Two atoms in a one-dimensional trap with a point barrier

Atoms A and B of masses 1 and 1 move on a continuous line, each in a harmonic trap with ħ = ω = 1, at whose centre sits a fixed point barrier C. Pairs repel by gδ(x − x′), with g(AB) = 10, g(AC) = 3 and g(BC) = 2. E is the second level of even parity.

Bounds are rounded outwards (lower ones down, upper ones up); a tiny safety margin can shift even round values. Gaps come from the printed numbers.

In mass-scaled coordinates this is a plane oscillator, where a pair of reduced mass μ makes a δ line of strength γ = g√μ: 10√(1/2) = 7.0711 for AB, 3√1 = 3.0000 for AC and 2√1 = 2.0000 for BC. Each ordering fills a wedge of angle φ, with cos²φ = (1/2) × 1/1² = 1/2 (45.00°) for BAC, cos²φ = (1/2) × 1/1² = 1/2 (45.00°) for ABC and φ = 90° for ACB. Free levels are 1, 3, 3, 3, 5, 5, 5, 5, …, and hard cores on all three pairs give 1 + 180°/45.00° in BAC, so 3 ≤ E ≤ 5.

In the free states with (2, 0), (1, 1) and (0, 2) quanta along and across AB, √π V = 7.0711 × [[1, 0, 0], [0, 0, 0], [0, 0, 1/2]] + 3.0000 × [[3/8, 0.1768, 3/8], [0.1768, 3/4, 0.1768], [3/8, 0.1768, 3/8]] + 2.0000 × [[3/8, −0.1768, 3/8], [−0.1768, 3/4, −0.1768], [3/8, −0.1768, 3/8]] ≈ [[8.946, 0.177, 1.875], [0.177, 3.750, 0.177], [1.875, 0.177, 5.411]], with eigenvalues 3.731, 4.612 and 9.764, so first order estimates 3 + 3.731/√π = 5.105, beyond even the hard-core value.

Weinstein weakens each line by letting it act on only n Hermite modes. With G their free resolvent, each negative eigenvalue of 1/γ + G(ε) is a level lifted above ε. Take ε = 3.14 and the mode exp(−x²/2), which leaves 2.64 for the motion across. On one line G = Γ(−1.07)/2Γ(−0.57) = −1.9308. Between lines √π G = Σⱼ C(2j, j) 4⁻ʲ cos²ʲφ/(2j + 1 − ε):
AB and AC: −1/2.14 − (1/4)/0.14 + (3/32)/1.86 + (5/128)/3.86 + (35/2048)/5.86 + …, so the whole series gives G = −1.2344
AB and BC: −1/2.14 − (1/4)/0.14 + (3/32)/1.86 + (5/128)/3.86 + (35/2048)/5.86 + …, so G = −1.2344
AC and BC: −1/2.14, so G = −0.2636.
On AB, AC and BC, 1/γ + G = [[0.1414 − 1.9308, −1.2344, −1.2344], [−1.2344, 0.3333 − 1.9308, −0.2636], [−1.2344, −0.2636, 0.5000 − 1.9308]], with eigenvalues −3.53, −1.25 and −0.035. Of four free levels under 3.14, one can stay, so E ≥ 3.14. At 3.19, [[−1.249, −0.962, −0.962], [−0.962, −1.057, −0.258], [−0.962, −0.258, −0.890]] lifts two of four, too few.

Rayleigh–Ritz with polynomials in each wedge's polar coordinates gives upper bounds. Gaps are relative to the shift from 3, about 1.09.
n | trial functions | lower | upper | gap | time
1 | hard cores | 3.14 | 5.00 | 171% | 0.099 s
2 | 19 | 4.08 | 4.20 | 11% | 0.13 s
4 | 61 | 4.09358 | 4.09398 | 0.037% | 0.14 s
8 | 127 | 4.093809 | 4.093880 | 0.0065% | 0.22 s
16 | 271 | 4.093857 | 4.093879 | 0.0020% | 0.50 s
32 | 433 | 4.0938718 | 4.0938789 | 0.00065% | 1.3 s
So 4.0938718 ≤ E ≤ 4.0938789. Eight modes give 3.000 without AB (whose trial ⟨V⟩ is 0.063), 3.444 without AC (whose trial ⟨V⟩ is 0.085) and 3.500 without BC (whose trial ⟨V⟩ is 0.393).

The same methods enclose the other low levels of this symmetry.
level | free | bounds (lower at n = 8) | all cores hard
lowest | 1 | [2.6014, 2.6026] | 1 + 180°/90.00° ≈ 3.000 in ACB
third | 3 | [4.25944, 4.25975] | 1 + 180°/45.00° ≈ 5.000 in ABC
fourth | 3 | [4.5458, 4.5491] | 3 + 180°/90.00° ≈ 5.000 in ACB
fifth | 5 | [5.000000, 5.000001] | 1 + 360°/90.00° ≈ 5.000 in ACB
sixth | 5 | [6.01727, 6.01749] | 3 + 180°/45.00° ≈ 7.000 in BAC

Scaling all couplings:
g(AB), g(AC), g(BC) | lower at n = 16 | upper
1, 0.3, 0.2 | 3.1964878 | 3.1964879
5, 1.5, 1 | 3.7310117 | 3.7310199
20, 6, 4 | 4.444058 | 4.444080
100, 30, 20 | 4.8736882 | 4.8736974